Which importance score picks the best cubic operators

Example 1: the radical cation of carbodiimide, in 6-31G

CH₂N₂⁺, the radical cation of carbodiimide (SMILES N=C=N, with its heavy atoms numbered from the left). Its nuclei are fixed at these points, in Å:
N1 0 −1.188 −0.04
C 0 0 0.041
N3 0 1.188 −0.04
H4 0 −2.172 0.159
H5 0 2.172 0.159
We keep 15 electrons in 28 localized ROHF/6-31G orbitals of the doublet, and freeze 6 core electrons. Filled in Hartree–Fock: 1 = σ(N1–C), 2 = π(N1–C), 3 = πx(N1–C–N3), 4 = σ(N1–H4), 5 = σ(C–N3), 6 = π(C–N3), 7 = σ(N3–H5). Half filled: 8 = px(N1) − px(N3). Empty: 9 = σ*(N1–C), 10 = π*(N1–C–N3), 11 = πx*(N1–C–N3), 12 = σ*(N1–H4), 13 = σ*(C–N3), 14 = σ*(N3–H5). Outer (empty, and beyond the valence shells): 15–18 = s, px, py, pz on N1; 19–22 = s, px, py, pz on C; 23–26 = s, px, py, pz on N3; 27 = s on H4; 28 = s on H5.

H is the Hamiltonian in these orbitals, defined by its integrals rounded to doubles, and E₀ is its lowest doublet energy, in this finite basis and not the continuum. Energies are in millihartree, measured from the Hartree–Fock energy, rounded to −147.47516 hartree. Hartree–Fock means the solution that our iterations reach, which need not be the lowest. Bounds are proved, rounding errors included, and other numbers are only computed. The bounds are rounded outwards, and the windows between them come from the printed numbers. A solve can stop short of its optimum, usually by under 0.1 millihartree, so two solves of the same program can differ slightly.

A lower bound L comes from a semidefinite program that writes H − L as a sum of squares, plus terms that vanish at this electron number and spin. The P, Q and G conditions supply the squares O†O in which O is a sum of terms a_p a_q (P), of terms a†_p a†_q (Q), or of terms a†_p a_q and a constant (G). The T2′ condition supplies (C + u)†(C + u) + (C + v)(C + v)†, whose three-body parts cancel. Here C is a sum of cubic terms a†_p a_q a_r, and u and v are sums of single annihilators. We take the state with S_z = S, and use the terms of T2′ that change S_z by ½. The dual program minimizes the energy over one- and two-electron density matrices that give the vanishing terms a zero mean and no allowed square a negative one. No real state need have these relaxed density matrices. A square's mean is a quadratic form in its coefficients, so each condition says that this form's matrix has no negative eigenvalue. To write it, we normal-order the terms with respect to Hartree–Fock, and count distinct products of spin-orbital operators as orthonormal.

An upper bound comes from a trial state, for which we try two or more choices of orbitals and starting point, suggested by a rough solve with T2′, and keep the most promising. Apart from the bound, we compute the state's second-order perturbation correction, from a random sample of its terms if there are too many to sum.

A selected-CI trial state of about 500,000 determinants in localized orbitals gives E₀ ≤ −325.7, and second-order perturbation theory would lower its energy by 5.0. P, Q and G give E₀ ≥ −434.0, so the window between the bounds is 108.3 wide.

The whole T2′ matrix has rows for 28³ = 21952 index triples pqr. It gives E₀ ≥ −334.8, a window of 9.1. We now start from no triples, and add them in batches. In each round every score below proposes the remaining triples that it ranks highest, we solve with each proposal, and we keep the one that gains most. The batches' sizes are drawn at random, first as 2% to 4% of all triples and then as 45% to 90% of those that we have, and rounded to one figure. We stop once we have 97% of the whole matrix's gain, or when the next batch, before rounding, would take us past 70% of its triples. The triples pqr and prq go together, with the larger of their scores. We work out the scores with energies in hartree, and add 10⁻⁷ d_p d_q d_r to break ties. Here d_p is how far the trial state's occupation of p lies from Hartree–Fock's, plus 1 if p is half filled, and Γ_ps,qr = Σ_στ ⟨a†_pσ a†_sτ a_rτ a_qσ⟩ is the two-electron density matrix.
- least change: the least of d_p, d_q and d_r.
- median change: the median of d_p, d_q and d_r.
- occupied annihilators: how many of q and r are occupied in Hartree–Fock.
- integrals: the sum of (pq|sr)² over s ≠ r.
- amplitudes: the sum over s of the squared first-order amplitude (pq|sr)/(|f_p − f_q| + |f_s − f_r|), with f the diagonal of the spin-averaged Fock matrix, when q and r are occupied and p and s empty or the reverse.
- discrepancy: the sum over s of the squared difference between the present relaxed Γ_ps,qr and the trial state's.

In order of the orbitals, d = 0.021, 0.052, 0.090, 0.025, 0.021, 0.052, 0.025, 1.004, 0.021, 0.078, 0.073, 0.019, 0.021, 0.019, 0.003, 0.006, 0.001, 0.009, 0.002, 0.003, 0.001, 0.003, 0.003, 0.006, 0.001, 0.009, 0.002, 0.002.

Before trying a change, we find the lowest and the fifth-lowest eigenvalue of the enlarged T2′ matrix at the present relaxed density matrices, in thousandths. A negative eigenvalue is a violation, and any above −0.05 is shown as 0. For each proposal we also give its two highest triples, and its commonest patterns. A pattern such as e†ff says that p is an empty valence orbital and q and r are filled, and h is half filled, and o is outer.

Round 1, with a batch of at most 500 triples.
score | highest triples | patterns | lowest eigenvalue | fifth
least change | (8,8,8) (3,8,8) | f†ff 22%, f†fe 20%, f†fh 10% | −34.6 | −26.1
median change | (8,8,8) (3,8,8) | f†fe 7.2% | −23.2 | −11.5
occupied annihilators | (8,8,8) (3,8,8) | f†fh 20%, o†fh 19%, f†ff 17% | −24.3 | −12.8
integrals | (7,8,7) (4,8,4) | f†fe 12%, f†fo 12%, e†fe 11% | −15.0 | −8.2
amplitudes | (11,8,8) (8,11,11) | f†eo 20%, f†ee 17%, e†ff 17% | −9.7 | −4.6
discrepancy | (2,6,2) (6,6,2) | f†ff 35%, e†ff 17%, f†ee 12% | −33.5 | −22.4
Gains (here and below, from the unrounded bounds), largest first: discrepancy 11.0, least change 7.3, integrals 3.7, amplitudes 3.3, occupied annihilators 2.8, median change 1.9.
The best proposal makes 499 triples and gives E₀ ≥ −423.0, a window of 97.3.

Round 2, with a batch of at most 200 triples.
score | highest triples | patterns | lowest eigenvalue | fifth
least change | (3,8,8) (8,3,3) | f†fe 20%, e†fe 14%, h†ff 11% | −11.8 | −9.8
median change | (3,8,8) (10,8,8) | h†ho 14%, f†fh 12%, f†ho 10% | −8.0 | −5.7
occupied annihilators | (3,8,8) (10,8,8) | f†fh 32%, e†fh 24%, h†ff 22% | −7.9 | −4.9
integrals | (7,14,7) (4,12,4) | f†fo 18%, e†fe 14%, e†eo 14% | −6.4 | −4.0
amplitudes | (3,11,11) (5,13,13) | f†eo 30%, o†ff 22%, o†fh 12% | −5.9 | −5.2
discrepancy | (10,10,3) (10,10,7) | f†fe 24%, e†ff 20%, f†ee 12% | −9.2 | −7.9
Gains, largest first: discrepancy 10.0, amplitudes 8.0, integrals 6.9, median change 4.7, least change 4.1, occupied annihilators 3.6.
The best proposal makes 699 triples and gives E₀ ≥ −413.0, a window of 87.3.

Round 3, with a batch of at most 400 triples.
score | highest triples | patterns | lowest eigenvalue | fifth
least change | (3,8,8) (8,3,3) | f†fe 22%, f†ff 20%, f†fh 16% | −10.7 | −9.0
median change | (3,8,8) (10,8,8) | f†fo 7.0%, f†ho 7.0%, h†fo 7.0% | −7.2 | −6.3
occupied annihilators | (3,8,8) (10,8,8) | o†fh 34%, f†fh 16%, e†fh 12% | −8.3 | −4.6
integrals | (7,14,7) (4,12,4) | f†fo 16%, e†fe 15%, e†eo 15% | −7.1 | −4.0
amplitudes | (3,11,11) (26,6,6) | f†eo 31%, o†ff 24%, f†oo 17% | −7.3 | −5.4
discrepancy | (11,11,3) (5,24,11) | o†ff 18%, f†eo 18%, f†fe 12% | −7.9 | −6.5
Gains, largest first: discrepancy 14.7, amplitudes 14.4, integrals 10.1, median change 6.3, least change 6.2, occupied annihilators 5.2.
The best proposal makes 1099 triples and gives E₀ ≥ −398.2, a window of 72.5.

Round 4, with a batch of at most 1000 triples.
score | highest triples | patterns | lowest eigenvalue | fifth
least change | (3,8,8) (8,3,3) | f†fe 27%, e†fe 20%, f†ff 14% | −9.1 | −7.1
median change | (3,8,8) (2,8,8) | e†eo 11% | −8.2 | −6.8
occupied annihilators | (3,8,8) (2,8,8) | o†ff 44%, o†fh 16%, f†ff 14% | −8.3 | −4.7
integrals | (13,13,8) (9,9,8) | e†eo 12%, f†fo 11%, o†fo 11% | −9.0 | −6.9
amplitudes | (3,11,11) (26,6,6) | f†eo 31%, f†oo 24%, o†ff 20% | −9.3 | −7.0
discrepancy | (24,7,3) (15,2,2) | o†ff 19%, f†eo 16% | −10.1 | −6.3
Gains, largest first: integrals 23.1, discrepancy 22.5, amplitudes 22.1, occupied annihilators 14.0, least change 10.5, median change 9.6.
The best proposal makes 2099 triples and gives E₀ ≥ −375.1, a window of 49.4.

Round 5, with a batch of at most 1000 triples.
score | highest triples | patterns | lowest eigenvalue | fifth
least change | (10,11,8) (10,11,3) | f†fe 26%, e†fe 16%, f†ff 13% | −6.8 | −4.5
median change | (2,8,8) (6,8,8) | e†fe 7.8% | −5.1 | −3.6
occupied annihilators | (2,8,8) (6,8,8) | o†ff 46%, o†fh 16%, f†ff 13% | −6.5 | −2.6
integrals | (8,16,9) (16,9,8) | o†fo 13%, f†fo 10%, o†eo 10% | −5.0 | −2.9
amplitudes | (20,3,3) (8,26,11) | f†eo 30%, f†oo 24%, o†ff 20% | −3.8 | −3.1
discrepancy | (19,2,2) (19,6,6) | o†ff 21%, f†eo 19%, f†oo 14% | −4.1 | −3.3
Gains, largest first: discrepancy 16.6, amplitudes 16.6, occupied annihilators 12.7, integrals 12.6, least change 7.1, median change 6.8.
The best proposal makes 3098 triples and gives E₀ ≥ −358.5, a window of 32.8.

Round 6, with a batch of at most 2000 triples.
score | highest triples | patterns | lowest eigenvalue | fifth
least change | (10,11,8) (10,11,3) | f†fe 19%, e†fe 18% | −6.4 | −4.4
median change | (4,8,8) (7,8,8) | f†fo 13% | −5.3 | −4.0
occupied annihilators | (7,8,8) (4,8,8) | o†ff 20%, e†fe 12% | −6.7 | −4.2
integrals | (16,9,8) (24,13,8) | o†oo 15%, o†fo 11%, o†eo 10% | −4.9 | −3.4
amplitudes | (20,3,3) (6,24,10) | f†oo 33%, f†eo 32%, o†ff 14% | −2.2 | −1.5
discrepancy | (6,24,24) (2,16,16) | f†oo 18%, f†eo 15%, o†ff 12% | −5.3 | −4.7
Gains, largest first: discrepancy 13.7, integrals 12.7, occupied annihilators 9.1, least change 8.1, median change 7.9, amplitudes 7.2.
The best proposal makes 5098 triples and gives E₀ ≥ −344.8, a window of 19.1.

Round 7, with a batch of at most 3000 triples.
score | highest triples | patterns | lowest eigenvalue | fifth
least change | (10,11,8) (11,10,2) | e†fo 10%, f†fo 10% | −4.3 | −1.8
median change | (1,8,8) (5,8,8) | f†fo 33%, e†fo 11% | −3.7 | −1.6
occupied annihilators | (5,8,8) (1,8,8) | f†fo 15%, e†fo 15%, o†fe 13% | −4.4 | −1.9
integrals | (26,13,10) (18,10,9) | o†oo 18%, o†fo 14%, o†eo 11% | −2.3 | −1.8
amplitudes | (6,26,25) (2,18,17) | f†oo 29%, f†eo 19% | −4.1 | −1.5
discrepancy | (2,22,11) (6,22,11) | f†oo 14%, f†fo 13%, o†fe 11% | −3.8 | −2.0
Gains, largest first: integrals 7.2, discrepancy 6.5, occupied annihilators 4.5, least change 3.8, median change 3.6, amplitudes 3.1.
The best proposal makes 8097 triples and gives E₀ ≥ −337.6, a window of 11.9.

So 37% of the triples gain 96.4 of the possible 99.2, or 97%.

Example 2: the radical cation of thionyl fluoride with its O–S bond stretched to 2.40 Å, in the valence orbitals of 6-31G

The definitions and methods carry over from above, with every symbol now referring to this example.

F₂OS⁺, the radical cation of thionyl fluoride (SMILES O=S(F)F, with its heavy atoms numbered from the left), with its O–S bond stretched from 1.41 to 2.40 Å. Its nuclei are fixed at these points, in Å:
O −2.15 −0.64 0
S 0.004 0.417 0
F3 0.952 −0.087 1.197
F4 0.952 −0.087 −1.197
We keep 25 electrons in 16 localized ROHF/6-31G valence orbitals of the doublet, freeze 16 core electrons and leave out everything beyond the span of the intrinsic atomic orbitals (built on a minimal ANO-RCC basis). Filled in Hartree–Fock: 1 = s(O), 2 = pz(O), 3 = σ(O–S), 4 = s(S), 5 = σ(S–F3), 6 = σ(S–F4), 7 = s(F3), 8 = p(F3), 9 = p′(F3), 10 = s(F4), 11 = p(F4), 12 = p′(F4). Half filled: 13 = p(O). Empty: 14 = σ*(O–S), 15 = σ*(S–F3), 16 = σ*(S–F4).

Energies are in millihartree, measured from the Hartree–Fock energy, rounded to −670.47906 hartree.

A selected-CI trial state of about 350,000 determinants in natural orbitals gives E₀ ≤ −189.2, and second-order perturbation theory would lower its energy by less than 0.01. P, Q and G give E₀ ≥ −214.4, so the window between the bounds is 25.2 wide.

The whole T2′ matrix has rows for 16³ = 4096 index triples pqr. It gives E₀ ≥ −192.8, a window of 3.6. We now start from no triples, and add them in batches.
- product: d_p d_q d_r.
- occupied indices: how many of p, q and r are occupied in Hartree–Fock.
- exchange: the exchange integral (pq|qp) times d_r.
- trial Γ: the sum of Γ_ps,qr² over s in the trial state, for p and s different from q and r.
- weighted eigenvectors: the triple's diagonal element in the whole T2′ matrix at the present relaxed density matrices, times its squared coefficient in the ten lowest eigenvectors, each weighted by the size of its eigenvalue, and averaged over pqr and prq.

In order of the orbitals, d = 0.008, 0.006, 0.385, 0.041, 0.043, 0.043, 0.005, 0.011, 0.047, 0.005, 0.011, 0.047, 1.000, 0.514, 0.069, 0.069.

A pattern such as e†ff says that p is an empty valence orbital and q and r are filled, and h is half filled.

Round 1, with a batch of at most 90 triples.
score | highest triples | patterns | lowest eigenvalue | fifth
median change | (13,13,13) (13,14,13) | h†fh 27%, f†hh 13%, e†he 11% | −21.7 | −3.4
product | (13,13,13) (13,14,13) | f†he 13%, h†fh 13%, h†fe 13% | −25.0 | −14.1
occupied indices | (13,13,13) (3,13,13) | f†fh 29%, h†fh 27%, f†ff 18% | −4.1 | 0
occupied annihilators | (13,13,13) (14,13,13) | f†fh 25%, h†fh 18%, e†fh 18% | −5.7 | 0
exchange | (10,13,10) (7,13,7) | f†fh 27%, f†fe 27%, f†ff 24% | −26.9 | −4.2
trial Γ | (3,14,14) (14,3,3) | e†ff 54%, f†ee 41% | −4.2 | −0.8
weighted eigenvectors | (13,14,13) (3,14,3) | f†fe 20%, e†fe 18%, e†ff 12% | −41.7 | −25.5
Gains (here and below, from the unrounded bounds), largest first: weighted eigenvectors 2.7, exchange 1.4, product 0.36, trial Γ 0.36, median change 0.29, occupied indices 0.00, occupied annihilators 0.00.
The best proposal makes 89 triples and gives E₀ ≥ −211.7, a window of 22.5.

Round 2, with a batch of at most 70 triples.
score | highest triples | patterns | lowest eigenvalue | fifth
median change | (3,13,13) (16,13,13) | h†fh 26%, f†hh 17%, h†fe 14% | −5.9 | −2.3
product | (3,13,13) (13,14,3) | h†fe 23%, f†he 20%, e†fh 17% | −6.9 | −2.8
occupied indices | (3,13,13) (13,3,3) | f†fh 29%, f†ff 21%, h†fh 20% | −9.9 | −3.4
occupied annihilators | (3,13,13) (13,3,3) | f†fh 29%, e†fh 20%, h†ff 16% | −5.0 | −1.9
exchange | (10,13,10) (7,13,7) | f†fh 31%, f†ff 29%, f†fe 29% | −11.2 | −4.1
trial Γ | (5,15,15) (6,16,16) | e†ff 54%, f†ee 40% | −18.1 | −4.6
weighted eigenvectors | (12,14,14) (9,14,14) | e†ff 30%, f†ee 22%, e†ee 17% | −24.2 | −8.2
Gains, largest first: weighted eigenvectors 2.5, trial Γ 2.3, exchange 1.5, occupied indices 0.91, product 0.54, median change 0.40, occupied annihilators 0.40.
The best proposal makes 158 triples and gives E₀ ≥ −209.2, a window of 20.0.

Round 3, with a batch of at most 100 triples.
score | highest triples | patterns | lowest eigenvalue | fifth
median change | (3,13,13) (16,13,13) | h†fe 20%, f†he 18%, e†fh 18% | −6.0 | −2.3
product | (3,13,13) (13,14,3) | f†fh 20%, h†fe 16%, f†he 14% | −6.7 | −3.4
occupied indices | (3,13,13) (13,3,3) | f†fh 40%, h†ff 20%, h†fh 16% | −4.8 | −1.7
occupied annihilators | (3,13,13) (13,3,3) | f†fh 26%, e†fh 18%, h†fh 16% | −4.5 | −2.2
exchange | (10,13,10) (7,13,7) | f†fh 42%, f†ff 20%, f†fe 20% | −6.4 | −2.3
trial Γ | (8,16,15) (11,16,15) | e†ff 52%, f†ee 34% | −8.0 | −4.9
weighted eigenvectors | (16,16,2) (15,15,2) | e†ff 27%, e†fe 16%, f†ee 14% | −12.4 | −8.1
Gains, largest first: trial Γ 2.5, weighted eigenvectors 2.1, exchange 1.4, product 0.65, occupied annihilators 0.54, median change 0.53, occupied indices 0.43.
The best proposal makes 257 triples and gives E₀ ≥ −206.7, a window of 17.5.

Round 4, with a batch of at most 200 triples.
score | highest triples | patterns | lowest eigenvalue | fifth
median change | (3,13,13) (16,13,13) | h†fe 14%, f†he 13%, e†fh 13% | −8.8 | −5.2
product | (3,13,13) (13,14,3) | f†fh 14%, h†fe 13%, f†he 12% | −9.3 | −5.4
occupied indices | (3,13,13) (13,3,3) | f†fh 47%, h†ff 24%, f†ff 15% | −4.4 | −2.1
occupied annihilators | (3,13,13) (13,3,3) | f†fh 36%, e†fh 23%, h†ff 19% | −5.0 | −2.5
exchange | (10,13,10) (7,13,7) | f†fe 34%, f†fh 26%, f†ff 20% | −7.1 | −3.4
trial Γ | (14,12,9) (9,16,14) | e†ff 40%, f†fe 30%, e†fe 12% | −7.2 | −3.9
weighted eigenvectors | (16,14,3) (15,14,3) | e†fe 18%, e†ff 16%, e†fh 10% | −15.9 | −8.2
Gains, largest first: weighted eigenvectors 3.0, trial Γ 2.7, exchange 2.5, median change 1.5, product 1.5, occupied annihilators 0.77, occupied indices 0.70.
The best proposal makes 457 triples and gives E₀ ≥ −203.6, a window of 14.4.

Round 5, with a batch of at most 300 triples.
score | highest triples | patterns | lowest eigenvalue | fifth
median change | (3,13,13) (16,13,13) | f†fe 15%, f†fh 13%, f†he 11% | −4.0 | −2.7
product | (3,13,13) (16,13,13) | f†fh 29%, h†ff 15%, h†fe 12% | −4.0 | −2.8
occupied indices | (3,13,13) (12,13,13) | f†fh 39%, f†ff 31%, h†ff 21% | −3.5 | −2.0
occupied annihilators | (3,13,13) (16,13,13) | f†fh 29%, f†ff 26%, h†ff 16% | −3.2 | −2.1
exchange | (10,13,10) (7,13,7) | f†ff 38%, f†fe 26%, f†fh 25% | −4.7 | −3.0
trial Γ | (14,12,9) (9,16,14) | e†ff 36%, f†fe 31%, f†ff 19% | −5.1 | −2.9
weighted eigenvectors | (16,16,4) (15,15,4) | f†fe 35%, f†ff 28%, e†fe 14% | −7.1 | −5.9
Gains, largest first: weighted eigenvectors 4.6, exchange 4.0, trial Γ 2.8, median change 1.3, occupied indices 1.0, occupied annihilators 0.98, product 0.86.
The best proposal makes 756 triples and gives E₀ ≥ −199.0, a window of 9.8.

Round 6, with a batch of at most 400 triples.
score | highest triples | patterns | lowest eigenvalue | fifth
median change | (3,13,13) (12,13,13) | e†fe 18%, f†fe 16%, h†fe 14% | −2.9 | −2.2
product | (3,13,13) (12,13,13) | f†fh 19%, f†fe 16%, f†ff 12% | −3.0 | −2.1
occupied indices | (3,13,13) (12,13,13) | f†fh 49%, h†ff 23%, f†ff 22% | −2.5 | −1.6
occupied annihilators | (3,13,13) (12,13,13) | f†fh 42%, h†ff 20%, f†ff 13% | −2.5 | −1.4
exchange | (10,13,10) (7,13,7) | f†ff 34%, f†fe 27%, f†fh 20% | −3.0 | −1.9
trial Γ | (14,12,9) (16,12,10) | e†ff 38%, f†fe 25%, f†ff 23% | −1.9 | −1.4
weighted eigenvectors | (13,16,6) (13,15,5) | f†fe 34%, f†ff 19%, e†ff 13% | −3.5 | −3.0
Gains, largest first: weighted eigenvectors 2.8, exchange 2.7, trial Γ 1.6, median change 1.2, product 1.0, occupied annihilators 0.55, occupied indices 0.53.
The best proposal makes 1156 triples and gives E₀ ≥ −196.2, a window of 7.0.

Round 7, with a batch of at most 600 triples.
score | highest triples | patterns | lowest eigenvalue | fifth
median change | (12,13,13) (9,13,13) | f†fe 25%, e†fe 15%, f†ff 12% | −0.9 | −0.7
product | (12,13,13) (9,13,13) | f†fh 28%, f†fe 14%, h†ff 14% | −0.8 | −0.6
occupied indices | (12,13,13) (9,13,13) | f†ff 47%, f†fh 34%, h†ff 17% | −0.8 | −0.6
occupied annihilators | (12,13,13) (9,13,13) | f†ff 35%, f†fh 29%, h†ff 15% | −0.8 | −0.5
exchange | (10,13,10) (7,13,7) | f†ff 49%, f†fe 19%, f†fh 13% | −1.6 | −0.9
trial Γ | (16,12,10) (15,9,7) | f†ff 34%, e†ff 32%, f†fe 24% | −0.9 | −0.6
weighted eigenvectors | (14,16,10) (2,16,12) | f†ff 39%, f†fe 30% | −1.7 | −1.1
Gains, largest first: exchange 1.8, weighted eigenvectors 1.8, trial Γ 1.4, median change 0.88, product 0.71, occupied annihilators 0.60, occupied indices 0.53.
The best proposal makes 1756 triples and gives E₀ ≥ −194.4, a window of 5.2.

Round 8, with a batch of at most 1000 triples.
score | highest triples | patterns | lowest eigenvalue | fifth
median change | (12,13,13) (9,13,13) | f†ff 34%, f†fe 26%, e†ff 11% | −1.2 | −0.5
product | (12,13,13) (9,13,13) | f†ff 25%, f†fe 25%, f†fh 16% | −1.1 | −0.5
occupied indices | (12,13,13) (9,13,13) | f†ff 72%, f†fh 16%, h†ff 11% | −0.4 | −0.4
occupied annihilators | (12,13,13) (9,13,13) | f†ff 53%, e†ff 17%, f†fh 16% | −0.5 | −0.4
exchange | (14,6,1) (5,16,7) | f†ff 44%, f†fe 23%, e†ff 12% | −0.7 | −0.5
trial Γ | (16,12,10) (15,9,7) | f†ff 41%, f†fe 27%, e†ff 21% | −0.8 | −0.5
weighted eigenvectors | (12,6,6) (3,6,6) | f†ff 42%, f†fe 31%, e†ff 11% | −1.2 | −0.7
Gains, largest first: weighted eigenvectors 1.2, trial Γ 1.2, median change 1.0, exchange 1.0, product 0.85, occupied annihilators 0.82, occupied indices 0.62.
The best proposal makes 2755 triples and gives E₀ ≥ −193.2, a window of 4.0.

So 67% of the triples gain 21.2 of the possible 21.6, or 98%.